Building the Kantorovich potential of five electrons on 11 sites of a square lattice

A finite lattice model has five electrons, at most one per site. The sites are A (2,0), B (3,0), C (0,1), D (1,1), E (2,1), F (0,2), G (1,2), H (2,2), J (0,3), K (1,3), L (2,3):

      A B
  C D E
  F G H
  J K L

The screened pair energy 100 exp(−r/2)/r is rounded to w = 61, 35, 18, 15, 9, 7, 7, 5, 3 at squared distances r² = 1, 2, 4, 5, 8, 9, 10, 13, 18. The mean occupations are ρ = A 0.3, B 0.6, C 0.2, D 0.4, E 0.6, F 0.4, G 0.7, H 0.5, J 0.7, K 0.4, L 0.2. A plan is a mixture of configurations (lists of occupied sites) with these means, and V is the least mean repulsion of any plan. No quantum state with these occupations has less.

The pair energies are
   B  C  D  E  F  G  H  J  K  L
A 61 15 35 61  9 15 18  5  7  7
B     7 15 35  5  9 15  3  5  7
C       61 18 61 35 15 18 15  9
D          61 35 61 35 15 18 15
E             15 35 61  9 15 18
F                61 18 61 35 15
G                   61 35 61 35
H                      15 35 61
J                         61 18
K                            61

Given any potential u on the sites, call a configuration's repulsion minus its sum of u its net energy. If c is the lowest of the 462 net energies, averaging gives V ≥ c + Σ u_i ρ_i. Start from the Hartree potential Σ_{j≠i} w_ij ρ_j, rounded: u = A 121, B 68, C 121, D 163, E 144, F 152, G 173, H 155, J 103, K 153, L 123. The lowest is ADFHK, with c = 245 − 121 − 163 − 152 − 155 − 153 = −499, so V ≥ −499 + 670.2 = 171.2.

If every lowest configuration has at most k electrons in a set S, but ρ(S) > k, raising u on S by δ gains δ(ρ(S) − k), until a fuller configuration ties. Each step scans many sets for an S with a large gain. It lists the configurations that are lowest, then one that ties with them soonest and its present net energy.
1. S = BEGHJ has ρ = 3.1 but gets 1 from ADFHK. BDFHK has 2 there, at 216 − 68 − 163 − 152 − 155 − 153 = −475, so δ = 24. Now u = (121, 92, 121, 163, 168, 152, 197, 179, 127, 153, 123), c = −523, V ≥ 221.6.
2. S = ABDEFGJ has ρ = 3.7 but gets 3 from ADFHK, BDFHK. BEGJL has 4 there, at 204 − 92 − 168 − 197 − 127 − 123 = −503, so δ = 20. Now u = (141, 112, 121, 183, 188, 172, 217, 179, 147, 153, 123), c = −583, V ≥ 235.6.
3. S = EFGHJK has ρ = 3.3 but gets 3 from ADFHK, BDFHK, BEGJL. BEFGJ has 4 there, at 268 − 112 − 188 − 172 − 217 − 147 = −568, so δ = 15. Now u = (141, 112, 121, 183, 203, 187, 232, 194, 162, 168, 123), c = −628, V ≥ 240.1.
4. S = JK has ρ = 1.1 but gets 1 from ADFHK, BDFHK, BEFGJ, BEGJL. BEGJK has 2 there, at 268 − 112 − 203 − 232 − 162 − 168 = −609, so δ = 19. Now u = (141, 112, 121, 183, 203, 187, 232, 194, 181, 187, 123), c = −647, V ≥ 242.
5. S = CDEFGHJKL has ρ = 4.1 but gets 4 from ADFHK, BDFHK, BEFGJ, BEGJK, BEGJL. CEGJL has 5 there, at 230 − 121 − 203 − 232 − 181 − 123 = −630, so δ = 17. Now u = (141, 112, 138, 200, 220, 204, 249, 211, 198, 204, 140), c = −715, V ≥ 243.7.
6. S = DG has ρ = 1.1 but gets 1 from ADFHK, BDFHK, BEFGJ, BEGJK, BEGJL, CEGJL. BDGHJ has 2 there, at 264 − 112 − 200 − 249 − 211 − 198 = −706, so δ = 9. Now u = (141, 112, 138, 209, 220, 204, 258, 211, 198, 204, 140), c = −724, V ≥ 244.6.
7. S = ABC has ρ = 1.1 but gets 1 from ADFHK, BDFHK, BDGHJ, BEFGJ, BEGJK, BEGJL, CEGJL. BCEGJ has 2 there, at 204 − 112 − 138 − 220 − 258 − 198 = −722, so δ = 2. Now u = (143, 114, 140, 209, 220, 204, 258, 211, 198, 204, 140), c = −726, V ≥ 244.8.
8. S = EH has ρ = 1.1 but gets 1 from ADFHK, BCEGJ, BDFHK, BDGHJ, BEFGJ, BEGJK, BEGJL, CEGJL. CEGHJ has 2 there, at 302 − 140 − 220 − 258 − 211 − 198 = −725, so δ = 1. Now u = (143, 114, 140, 209, 221, 204, 258, 212, 198, 204, 140), c = −727, V ≥ 244.9.

The lowest configurations can now be mixed into ρ, and such a plan attains the bound:
probability | configuration | repulsion | sum of u
0.3 | ADFHK | 35 + 9 + 18 + 7 + 35 + 35 + 18 + 18 + 35 + 35 = 245 | 972
0.2 | BEGJL | 35 + 9 + 3 + 7 + 35 + 9 + 18 + 35 + 35 + 18 = 204 | 931
0.1 | BCEGJ | 7 + 35 + 9 + 3 + 18 + 35 + 18 + 35 + 9 + 35 = 204 | 931
0.1 | BDGHJ | 15 + 9 + 15 + 3 + 61 + 35 + 15 + 61 + 35 + 15 = 264 | 991
0.1 | BEFGJ | 35 + 5 + 9 + 3 + 15 + 35 + 9 + 61 + 61 + 35 = 268 | 995
0.1 | BEGJK | 35 + 9 + 3 + 5 + 35 + 9 + 15 + 35 + 61 + 61 = 268 | 995
0.1 | CEGHJ | 18 + 35 + 15 + 18 + 35 + 61 + 9 + 61 + 35 + 15 = 302 | 1029
Hence V = 0.3·245 + 0.2·204 + 0.1·204 + 0.1·264 + 0.1·268 + 0.1·268 + 0.1·302 = 244.9, which is 90.23 below the mean field, Σ_{i<j} w_ij ρ_i ρ_j = 335.13. Relative to that 90.23, the gap was 82% initially, 10% after step 2, 3.2% after step 4, 0.33% after step 6 and 0.11% after step 7.

Since c doesn't depend on ρ, the same u is a tangent bound for every other density:
charge moved | tangent bound | exact | an optimal plan
0.1 from K to H | 244.9 + 0.1·8 = 245.7 | 245.9 | 0.3 ADFHK + 0.2 BEGJL + 0.1 BCEGJ + 0.1 BDGHJ + 0.1 BEFGJ + 0.1 BEGHJ + 0.1 CEGHJ
0.2 from D to H | 244.9 + 0.2·3 = 245.5 | 248.6 | 0.2 BEGJL + 0.1 ACGHJ + 0.1 ADFHK + 0.1 AFGHJ + 0.1 BDFHK + 0.1 BEFHK + 0.1 BEGHJ + 0.1 BEGJK + 0.1 CEGHJ
0.4 from E to F | 244.9 − 0.4·17 = 238.1 | 255.1 | 0.3 BDFHK + 0.2 AFGHJ + 0.1 AFGJL + 0.1 BCGJL + 0.1 BDFGJ + 0.1 BEFGJ + 0.1 CEGJK
0.4 from H to E | 244.9 + 0.4·9 = 248.5 | 254 | 0.2 AEGJL + 0.2 BCEGJ + 0.2 BDEFK + 0.1 AEGJK + 0.1 BDEGJ + 0.1 BEFGJ + 0.1 DEFHK